Nine quantum particles joined as a tree with seven leaves: bounds from springs

Nine distinguishable particles of mass 1 move in the one-dimensional continuum at zero total momentum. They are bonded along 12, 13, 14, 25, 26, 27, 28, 29, and H = Σpᵢ²/2mᵢ + Σ_bonds v(r), with ħ = 1. Bound the ground-state energy E for v = ln r and v = r.

Bounds are rounded outwards (lower ones down, upper ones up), and the constants in their formulas in the safe direction. Percentages come from the printed numbers.

If the kinetic energy is at least Σap², with each p conjugate to its bond, then E is at least the sum of the lowest levels e(a) of ap² + v. The naive split divides each particle's 1/2m equally among its bonds. Any springs kr²/2 on the bonds give a split that wastes nothing: if their ground state has ⟨r²⟩ = (1/2)D on a bond, then a = kD²/2 and p = Σₗ⟨rₗ·r⟩pₗ/⟨r²⟩ (optimized Hall–Post). In the tables D, a and e are rounded down in turn, and sums count each bond of a row. For k = 1 the normal modes' z = ω² solve (z − 1)⁵(z³ − 11z² + 29z − 9) = 0, and are 0.357, 1, 1, 1, 1, 1, 3.56, 7.09, so Σω = ΣD ≈ 10.15.
bonds | naive a | D | a
12 | 1/6 + 1/12 = 1/4 | 1.13847 | 0.64805
13, 14 | 1/6 + 1/2 = 2/3 | 1.32372 | 0.87611
25, 26, 27, 28, 29 | 1/12 + 1/2 = 7/12 | 1.27190 | 0.80886

For v = ln r, scaling gives e(a) ≥ −0.529838 + (ln a)/2. The best springs obey k ∝ 1/D, solved by iteration (0.08 s) and rounded.
bond | naive e | e at k = 1 | tuned k | D | a | e
12 | −1.2230 | −0.74674 | 1 | 1.16198 | 0.67509 | −0.72630
13 (×2) | −0.7326 | −0.59597 | 0.78 | 1.49095 | 0.86694 | −0.60124
25 (×5) | −0.7994 | −0.63591 | 0.84 | 1.38537 | 0.80608 | −0.63763
Summing over bonds gives E ≥ −6.6852 (naive), −5.11823 (k = 1) and −5.11693 (tuned k). Parabolas α + 2.96 kr²/2 that touch v lie above it, so envelope theory gives Σα + (1/2)Σω ≤ −7.6564 + 4.6533 × √2.96, and E ≤ 0.3495. A Gaussian with variances sD has ⟨H⟩ ≤ 1.1634/s + 4 ln s − 3.7920, so E ≤ −4.7317 at s = 0.291. Write it as exp(−ρ²/4s). Any function of this hyperradius ρ sees at most −0.58170∇² + 8 ln ρ − 11.589 in 8 dimensions, the operator that reproduces those terms, so E ≤ −4.8111. On a tree, a product of two-body ground states has no cross terms, so E ≤ 8 e(1) ≤ −4.2386, as e(1) ≤ −0.529837.
Thus −5.11693 ≤ E ≤ −4.8111. Relative to ⟨T⟩ = 4, the three splits fall short by 47%, 7.7% and 7.6%, and the envelope misses by 129%. Tuning the springs closes under 1% of the gap left at k = 1.

For v = r, scaling gives e(a) ≥ 1.01879 a^(1/3). The best springs obey k ∝ 1/√D, solved by iteration (0.08 s) and rounded.
bond | naive e | e at k = 1 | tuned k | D | a | e
12 | 0.6417 | 0.88163 | 1 | 1.14785 | 0.65877 | 0.88646
13 (×2) | 0.8899 | 0.97484 | 0.91 | 1.38497 | 0.87275 | 0.97360
25 (×5) | 0.8512 | 0.94923 | 0.93 | 1.31797 | 0.80772 | 0.94879
Summing over bonds gives E ≥ 6.6775 (naive), 7.57746 (k = 1) and 7.57761 (tuned k). Parabolas α + 1.45 kr²/2 that touch v lie above it, so envelope theory gives Σα + (1/2)Σω ≤ 2.9567 + 4.8986 × √1.45, and E ≤ 8.8554. A Gaussian with variances sD has ⟨H⟩ ≤ 1.2247/s + 7.3128 √s, so E ≤ 7.6179 at s = 0.482. Functions of its hyperradius see at most −0.61235∇² + 2.6674 ρ in 8 dimensions, so E ≤ 7.6081. On a tree, a product of two-body ground states has no cross terms, so E ≤ 8 e(1) ≤ 8.1504, as e(1) ≤ 1.0188.
Thus 7.57761 ≤ E ≤ 7.6081. Relative to the best upper bound, the three splits fall short by 12%, 0.40% and 0.40%, and the envelope misses by 16%. Tuning the springs closes under 1% of the gap left at k = 1.